A sum of squares for the XXZ model on a tetrahedron

Each site has a spin ½ with Pauli matrices X, Y, Z, and a string is a product of these. Enclose the lowest eigenvalue E₀ of
  (a) H = −X₁X₂ − Y₁Y₂ − 3X₁X₃ − 3Y₁Y₃ − 3X₁X₄ − 3Y₁Y₄ − X₂X₃ − Y₂Y₃ − X₂X₄ − Y₂Y₄ − 3X₃X₄ − 3Y₃Y₄ − 2Z₁Z₂ + Z₁Z₃ + Z₁Z₄ − 2Z₂Z₃ − 2Z₂Z₄ + Z₃Z₄
  (b) H = −X₁X₂ − Y₁Y₂ − X₁X₃ − Y₁Y₃ − X₁X₄ − Y₁Y₄ − X₂X₃ − Y₂Y₃ − X₂X₄ − Y₂Y₄ − X₃X₄ − Y₃Y₄ − Z₁Z₂ − Z₁Z₃ − Z₁Z₄ − Z₂Z₃ − Z₂Z₄ − Z₃Z₄

Bounds are rounded outwards (lower ones down, upper ones up). Percentages come from the rounded numbers as printed.

(a) Giving each term its own lowest eigenvalue, E₀ ≥ −33. The aim is to write the energy as a constant plus squares A†A, whose means cannot be negative. H is unchanged by the site permutations (1 3 4) and (1 3). Average the ground state over the group that these generate, and write ≃ between operators that then have equal means. Then H ≃ −3X₁X₂ − 3Y₁Y₂ − 9X₁X₃ − 9Y₁Y₃ − 6Z₁Z₂ + 3Z₁Z₃. In A†A, two strings with real coefficients leave a cross term only if they commute, and a relative factor i reverses that. Take
  A₁ = X₁X₂ + 2Y₁Y₂ − 6X₂X₃ + 10X₂X₄ + Y₂Y₄ − 4X₃X₄ + 4Z₁Z₂ − 2Z₁Z₃ + 3Z₂Z₄ + iZ₁Y₂X₃ − iX₁Y₂Z₃ + iZ₁X₂Y₃ − iY₁Z₂X₄ + 4iY₁Z₃X₄ + 2iY₂Z₃X₄ − 6iY₁X₂Z₄
    A₁†A₁ = 247 + 8Z₁Z₂ − 16X₁X₃ − 8X₁X₄ − 2X₁X₂X₃X₄ + 20Y₁Y₂ − 60Z₂Z₃ − 32Y₁Y₃ − 26Z₁X₂Z₃X₄ + 52X₁Z₂Z₃X₄ + 36Z₁Z₄ − 110Y₁Y₄ − 4Y₁Y₂X₃X₄ − 16X₁X₂ + 8Z₁Z₃ + 46X₂X₄ − 44Z₂Z₄ − 120X₃X₄ − 48Y₁X₂Y₃X₄ − 76X₂X₃ − 48Y₂Y₄ − 56Z₁Z₂X₃X₄ − 4Z₁Y₂Z₃Y₄ + 2Z₁Z₂Y₃Y₄ + 8Y₁Y₂Z₃Z₄ + 4Z₃Z₄ + 2X₁Y₂Y₃X₄ − 20Y₂Y₃ + 48Y₁X₂X₃Y₄ + 18X₁X₂Z₃Z₄ + 6Z₁X₂X₃Z₄ − 6Z₁Y₂Y₃Z₄ + 12X₁Z₂X₃Z₄ ≃ 247 − 96Z₁Z₂ − 144X₁X₃ − 2X₁X₂X₃X₄ − 48Y₁Y₂ − 142Y₁Y₃ − 2Z₁X₂Z₃X₄ + 8Z₁Z₂X₃X₄ + 48Z₁Z₃ − 2Y₁Y₂X₃X₄ − 46X₁X₂ − 2Y₁Y₂Z₃Z₄ + 2Y₁Z₂Y₃Z₄
Let W = A₁†A₁, and compare it with the energy term by term:
operator | coefficient in W | in 16H
X₁X₂ | −46 | −48
Y₁Y₂ | −48 | −48
X₁X₃ | −144 | −144
Y₁Y₃ | −142 | −144
Z₁Z₂ | −96 | −96
Z₁Z₃ | 48 | 48
X₁X₂X₃X₄ | −2 | 0
Z₁X₂Z₃X₄ | −2 | 0
Z₁Z₂X₃X₄ | 8 | 0
Y₁Y₂X₃X₄ | −2 | 0
Y₁Y₂Z₃Z₄ | −2 | 0
Y₁Z₂Y₃Z₄ | 2 | 0
1 | 247 | 0
So 16H ≃ W − 247 − 2X₁X₂ − 2Y₁Y₃ + 2X₁X₂X₃X₄ + 2Z₁X₂Z₃X₄ − 8Z₁Z₂X₃X₄ + 2Y₁Y₂X₃X₄ + 2Y₁Y₂Z₃Z₄ − 2Y₁Z₂Y₃Z₄. As ⟨W⟩ ≥ 0 and no string's mean exceeds 1 in size, E₀ ≥ (−247 − 2 − 2 − 2 − 2 − 8 − 2 − 2 − 2)/16 = −269/16 = −16.8125.

For an upper bound, start from the state with X₂X₃ = Z₂Z₃ = X₁X₄ = Y₁Y₄ = 1. With c = cos θ and s = sin θ, U = exp(iθG/2) has U†PU = cP + i·sPG if P anticommutes with G. Apply U in turn for
  G = Y₁X₃Z₄, c₁ = 3/5, s₁ = 4/5
  G = Y₁Z₂X₃, c₂ = 15/17, s₂ = 8/17
  G = Z₂X₃Y₄, c₃ = 24/25, s₃ = 7/25
Only products of the fixed strings have nonzero means in the starting state, so ⟨X₁X₂⟩ = ⟨X₃X₄⟩ = s₁c₃ = 96/125, ⟨Y₁Y₂⟩ = −s₂c₃ − c₁c₂s₃ = −3/5, ⟨X₁X₃⟩ = ⟨X₂X₄⟩ = s₁c₂ = 12/17, ⟨Y₁Y₃⟩ = c₁s₂c₃ + c₂s₃ = 1101/2125, ⟨X₁X₄⟩ = ⟨X₂X₃⟩ = c₂c₃ − c₁s₂s₃ = 96/125, ⟨Y₁Y₄⟩ = c₁ = 3/5, ⟨Y₂Y₃⟩ = −c₁ = −3/5, ⟨Y₂Y₄⟩ = −c₁s₂c₃ − c₂s₃ = −1101/2125, ⟨Y₃Y₄⟩ = s₂c₃ + c₁c₂s₃ = 3/5, ⟨Z₁Z₂⟩ = s₁s₂ = 32/85, ⟨Z₁Z₃⟩ = −s₁s₃ = −28/125, ⟨Z₁Z₄⟩ = −c₁c₂c₃ + s₂s₃ = −32/85, ⟨Z₂Z₃⟩ = c₁c₂c₃ − s₂s₃ = 32/85, ⟨Z₂Z₄⟩ = s₁s₃ = 28/125, ⟨Z₃Z₄⟩ = −s₁s₂ = −32/85. This gives ⟨H⟩ = −96/125 + 3/5 − 3·(12/17) − 3·(1101/2125) − 3·(96/125) − 3·(3/5) − 96/125 + 3/5 − 12/17 + 1101/2125 − 3·(96/125) − 3·(3/5) − 2·(32/85) − 28/125 − 32/85 − 2·(32/85) − 2·(28/125) − 32/85 ≤ −15.3345.

Hence −16.8125 ≤ E₀ ≤ −15.3345, a gap of 9.6% of the trial energy's depth below the spectrum's mean (at 0). Numerically (uncertified) E₀ ≈ −15.4900, so the lower bound has 89% of the slack.

(b) Term by term, E₀ ≥ −18. H is unchanged by the site permutations (1 2 3 4) and (1 2). Average the ground state over the group that these generate, and write ≃ between operators that then have equal means. Then H ≃ −6X₁X₂ − 6Y₁Y₂ − 6Z₁Z₂. Take
  A₁ = Y₃ − Y₄ + iZ₃X₄ − iX₃Z₄
    A₁†A₁ = 4 − 4Y₃Y₄ − 4X₃X₄ − 4Z₃Z₄ ≃ 4 − 4Y₁Y₂ − 4X₁X₂ − 4Z₁Z₂
Let W = 3A₁†A₁:
operator | in W | in 2H
X₁X₂ | 3·(−4) = −12 | −12
Y₁Y₂ | 3·(−4) = −12 | −12
Z₁Z₂ | 3·(−4) = −12 | −12
1 | 3·4 = 12 | 0
So 2H ≃ W − 12. As ⟨W⟩ ≥ 0, E₀ ≥ −6.

For an upper bound, take the uniform mixture with Z₂Z₃ = Z₁Z₄ = Z₂Z₄ = 1. Only products of the fixed strings have nonzero means, so ⟨X₁X₂⟩ = ⟨Y₁Y₂⟩ = ⟨X₁X₃⟩ = ⟨Y₁Y₃⟩ = ⟨X₁X₄⟩ = ⟨Y₁Y₄⟩ = ⟨X₂X₃⟩ = ⟨Y₂Y₃⟩ = ⟨X₂X₄⟩ = ⟨Y₂Y₄⟩ = ⟨X₃X₄⟩ = ⟨Y₃Y₄⟩ = 0, ⟨Z₁Z₂⟩ = ⟨Z₁Z₃⟩ = ⟨Z₃Z₄⟩ = 1. This gives ⟨H⟩ = −1 − 1 − 1 − 1 − 1 − 1 = −6. The bounds meet, so E₀ = −6.